Bound states of a network with seven attractive vertices and four leads

The wires are AB, AC, AK, BJ, CD, CE, CH, DG, EG, FH, HI, IL of length 1; EF, IJ, IK of length 2. Half-infinite leads start at G, H, I and L. A continuous ψ has the energy ∫ψ′² + Σαψ(vertex)², with α = −2 at B and C; α = −1 at G, H, J, K and L; α = 1 at A, D, E, F and I. Count the levels λ = −κ² below the continuum, and bound them.

Bounds on λ and κ are rounded outwards (lower ones down, upper ones up), and for the supersolution κ coth κℓ is rounded down and κ/sinh κℓ up. Percentages and factors come from the printed bounds, and are rounded up.

For given vertex values, named after the vertices, the least energy is approached with ψ linear on the wires and nearly constant on the leads:

4A² + 2C² + 3D² + 7E²/2 + 5F²/2 + G² + 2H² + 4I² + J²/2 + K²/2 − 2AB − 2AC − 2AK − 2BJ − 2CD − 2CE − 2CH − 2DG − EF − 2EG − 2FH − 2HI − IJ − IK − 2IL
= 3(D − C/3 − G/3)² + (5/2)(F − E/5 − 2H/5)² + (2/3)(G − C/2 − 3E/2)² + (19/10)(E − 15C/19 − 2H/19)² + (6/19)(C − 19A/6 − 11H/3)² − (8/3)(H + 11A/8 + 3I/8)² + (1/2)(J − 2B − I)² − 2(B + A/2 + I/2)² + (51/8)(A + 5I/17 − 8K/51)² + (35/102)(K − 3I/5)² + (37/10)(I − 10L/37)² − (10/37)L².

With three negative squares, there are exactly three negative levels.

Cutting every wire at its midpoint lowers all levels, and forcing ψ = 0 at a vertex's neighbours raises the lowest. Either way, each attractive vertex is left at the centre of a star, whose κ solves one equation.

vertex | cut star | pinned star
B | κ[2 tanh(κ/2)] = 2, κ ≤ 1.544 | unbound: Σ1/ℓ = 2 ≥ 2
C | κ[4 tanh(κ/2)] = 2, κ ≤ 1.044 | unbound: Σ1/ℓ = 4 ≥ 2
G | κ[1 + 2 tanh(κ/2)] = 1, κ ≤ 0.624 | unbound: Σ1/ℓ = 2 ≥ 1
H | κ[1 + 3 tanh(κ/2)] = 1, κ ≤ 0.553 | unbound: Σ1/ℓ = 3 ≥ 1
J, K | κ[tanh(κ/2) + tanh(κ)] = 1, κ ≤ 0.888 | unbound: Σ1/ℓ = 3/2 ≥ 1
L | κ[1 + tanh(κ/2)] = 1, κ ≤ 0.739 | unbound: Σ1/ℓ = 1 ≥ 1

So λ₁ ≥ −2.39. No pinned star binds, though the network does.

For given vertex values, the least energy plus κ²∫ψ² is a quadratic form. Its matrix Q has the diagonal α + κ×(leads) + Σκ coth κℓ and the off-diagonals −κ/sinh κℓ. At κ = 1.05, (κ coth κℓ, κ/sinh κℓ) is (1.343, 0.838) for ℓ = 1; (1.081, 0.262) for ℓ = 2. Rounded down and applied to (11, 52, 4, 2, 1, 1, 1, 2, 2, 31, 7, 2), Q gives

A: 5.029×11 − 0.838×(52 + 4 + 7) = 2.525
B: 0.686×52 − 0.838×(11 + 31) = 0.476
C: 3.372×4 − 0.838×(11 + 2 + 1 + 2) = 0.08
D: 3.686×2 − 0.838×(4 + 1) = 3.182
E: 4.767×1 − 0.838×(4 + 1) − 0.262×1 = 0.315
F: 3.424×1 − 0.262×1 − 0.838×2 = 1.486
G: 2.736×1 − 0.838×(2 + 1) = 0.222
H: 4.079×2 − 0.838×(4 + 1 + 2) = 2.292
I: 6.898×2 − 0.838×(2 + 2) − 0.262×(31 + 7) = 0.488
J: 1.424×31 − 0.838×52 − 0.262×2 = 0.044
K: 1.424×7 − 0.838×11 − 0.262×2 = 0.226
L: 1.393×2 − 0.838×2 = 1.11

Such a positive vector with no negative row (a supersolution) makes Q positive semidefinite, so λ₁ ≥ −1.1025. In general Q has one negative pivot for each level below −κ². Take the pivots from A to L.

At κ = 1.04 they are 5.01, 0.533, 3.17, 3.45, 4.51, 3.39, 2.33, 3.58, 6.66, 0.055, 0.081, 0.778, and at 1.039 the negative one is K's −0.069, so −1.0816 ≤ λ₁ ≤ −1.0795.
At κ = 0.335 they are 4.11, −0.160, 2.26, 2.65, 3.15, 2.54, 0.622, 1.17, 3.73, 3.65, 0.216, 4.6×10⁻⁵, and at 0.334 the negative ones are B's −0.16 and L's −0.0044, so −0.11223 ≤ λ₂ ≤ −0.11155.
At κ = 0.176 they are 4.03, −0.225, 2.06, 2.54, 2.97, 2.45, 0.321, 0.260, 0.431, −69.9, 0.649, 0.00087, and at 0.175 the negative ones are B's −0.23, J's −100 and L's −0.0012, so −0.03098 ≤ λ₃ ≤ −0.03062.

Against those upper bounds, κ² of the deepest cut stars overstates the binding energies by at most a factor of 2.3, a factor of 9.8 and a factor of 26, and the supersolution, with κ set just above the numerical ground state's, overstates the first by at most 2.2%.

With R the inverse of the zero-energy form's matrix, changing one α by −1/Rᵥᵥ makes that form singular, and a level passes through zero.

vertex | α | Rᵥᵥ | the count becomes
A | 1 | 8/35 | 4 for α < −27/8 ≈ −3.38
B | −2 | −31/70 | 2 for α ≥ 8/31 ≈ 0.258
C | −2 | −15/14 | 2 for α ≥ −16/15 ≈ −1.07
D | 1 | −3/10 | 2 for α ≥ 13/3
E | 1 | −19/70 | 2 for α ≥ 89/19 ≈ 4.68
F | 1 | 3/10 | 4 for α < −7/3
G | −1 | −27/35 | 2 for α ≥ 8/27 ≈ 0.296
H | −1 | 2/35 | 4 for α < −37/2
I | 1 | 0 | 3 for every α
J | −1 | 8/35 | 4 for α < −43/8 ≈ −5.38
K | −1 | 102/35 | 4 for α < −137/102 ≈ −1.34
L | −1 | −37/10 | 2 for α ≥ −27/37 ≈ −0.730